Certified bond orders and charges of an acyclic C₁₁H₁₃ anion in the Hubbard model

The neutral parent is C₁₁H₁₃, with the SMILES [CH2]C=C(C=C)C=CC(=C)C=C. Its 11 carbons, numbered in that order, have one π orbital each, and the 10 bonds are 1–2–3–4–5, 6–7–8–9, 10–11, 3–6 and 8–10. The Hamiltonian is H = −t Σ hᵢⱼ + U Σ nᵢ↑nᵢ↓, where hᵢⱼ = Σσ (c†ᵢσ cⱼσ + h.c.) hops along a bond. Here t = 1 and U = 4, so energies are in units of t.

Consider the lowest state of this finite lattice model with 12 π electrons and total spin S = Sᶻ = 0, or the equal mixture if there are several. We bound its expectation values of 12 local operators X, such as h₁₀,₁₁, n₃, n₁₁↑n₁₁↓ and S₁₀·S₁₁. A bond's order is ⟨hᵢⱼ⟩/2.

Bounds are rounded outwards (lower ones down, upper ones up, after a tiny safety margin that can shift even round values). Ratios and percentages come from the printed numbers.

The Hückel levels are ±2.092, ±1.809, ±1 (twice), ±0.591 and 0, so 12 free electrons close a shell below a gap of 0.591. Atom by atom, the frontier orbitals are (0.45, 0, −0.45, 0, 0.45, 0, 0.45, 0, −0.45, 0, 0) at 0 and (0.23, −0.13, −0.15, −0.13, 0.23, 0.35, −0.06, −0.32, 0.54, −0.29, 0.49) at 0.591. A Lanczos vector of spin 0 over 213,444 determinants shows that the lowest singlet has ⟨H⟩ ≤ −3.0828, against −1.5075 for the best determinant found, a correlation energy of 1.5753. So that singlet's ⟨X⟩ lies between the least and greatest values over all moments that obey its ceiling on ⟨H⟩, make ⟨A†B⟩ a positive semidefinite matrix, and have ⟨A†Z⟩ = 0 for Z = Σnᵢ − 12 and the total Sᶻ and S⁺. They are also invariant under spin rotations and the symmetry (1↔5, 2↔4). A and B run over 1, cᵢσ, nᵢ, nᵢ↑nᵢ↓, cᵢ↑cᵢ↓ and the spins Sᵢ and the families below, together with adjoints, spin-rotated images and i ↔ j.

level | added | moments | ⟨H⟩ ≥ | room under the ceiling | room/correlation energy | seconds for all X
1 | nᵢ↓cᵢ↑ on the 11 atoms | 404 | −4.1038 | 1.0210 | 65% | 2.7
2 | Sᶻᵢcⱼ↑ + S⁻ᵢcⱼ↓ on the 10 bonds | 758 | −3.5568 | 0.4740 | 30% | 11
3 | Sᶻᵢcₖ↑ + S⁻ᵢcₖ↓ on the 11 pairs i, k two bonds apart; c†ᵢσ cⱼσ′ and cᵢσ cⱼσ′ on the 10 bonds | 1688 | −3.3950 | 0.3122 | 20% | 65
4 | stationarity conditions, ⟨[H, A†B]⟩ = 0, true of any eigenstate, for A and B of the form cᵢ↑ or nᵢ↓cᵢ↑ | 1781 | −3.3758 | 0.2930 | 19% | 110

Each end of each interval on ⟨X⟩ has its own verified certificate.

X | free electrons | level 1 | level 2 | level 3 | level 4 | symmetry-averaged trial state
h₁₂ | 1.697 | [0.24, 1.87] | [0.61, 1.73] | [0.736, 1.645] | [0.901, 1.408] | 1.307
h₂₃ | 0.963 | [0.02, 1.39] | [0.33, 1.29] | [0.419, 1.219] | [0.504, 1.109] | 0.810
h₃₆ | 1.123 | [−0.44, 1.83] | [0.06, 1.59] | [0.271, 1.499] | [0.393, 1.322] | 0.996
h₈,₁₀ | 0.803 | [−0.46, 1.77] | [−0.04, 1.55] | [0.079, 1.421] | [0.242, 1.221] | 0.666
h₁₀,₁₁ | 1.825 | [−0.26, 1.99] | [0.29, 1.88] | [0.524, 1.816] | [0.711, 1.428] | 1.336
h₁₀,₁₁ − h₈,₁₀ | 1.022 | [−1.60, 2.13] | [−0.93, 1.68] | [−0.645, 1.526] | [−0.355, 1.161] | 0.670
n₃ | 1.200 | [0.57, 1.73] | [0.78, 1.58] | [0.849, 1.502] | [0.996, 1.358] | 1.205
n₁₀ | 1.000 | [0.57, 1.76] | [0.74, 1.49] | [0.795, 1.383] | [0.944, 1.289] | 1.020
n₃↑n₃↓ | 0.360 | [−0.01, 0.74] | [0.02, 0.60] | [0.046, 0.528] | [0.101, 0.420] | 0.282
n₁₁↑n₁₁↓ | 0.250 | [−0.01, 0.80] | [−0.01, 0.52] | [0.001, 0.406] | [0.041, 0.298] | 0.089
S₈·S₁₀ | −0.060 | [−0.72, 0.72] | [−0.55, 0.18] | [−0.458, 0.127] | [−0.415, 0.119] | −0.120
S₁₀·S₁₁ | −0.312 | [−0.75, 0.75] | [−0.72, 0.09] | [−0.696, −0.085] | [−0.618, −0.128] | −0.551

No level proves that bond 10–11 has a higher order than 8–10, that the interaction lowers ⟨n₁₁↑n₁₁↓⟩, that the interaction lowers ⟨S₁₀·S₁₁⟩, that atom 3 has a negative π charge or that atom 10 has a negative π charge, as in the trial state. Subtracting level 4's intervals of h₁₀,₁₁ and h₈,₁₀ would give [−0.510, 1.186], 1.12 times as wide as bounding the difference itself. Stationarity narrows the intervals by 9% for S₈·S₁₀ up to 45% for n₃.

A worse trial state raises the ceiling. At level 3 the interval for h₈,₁₀ then grows like this:

ceiling raised by | room | interval | width/√room
0 | 0.3122 | [0.079, 1.421] | 2.4
0.3 | 0.6122 | [−0.198, 1.617] | 2.3
0.9 | 1.2122 | [−0.594, 1.842] | 2.2
5 | 5.3122 | [−1.908, 2.001] | 1.7

From the first row to the third, the width goes as the room to the power 0.44.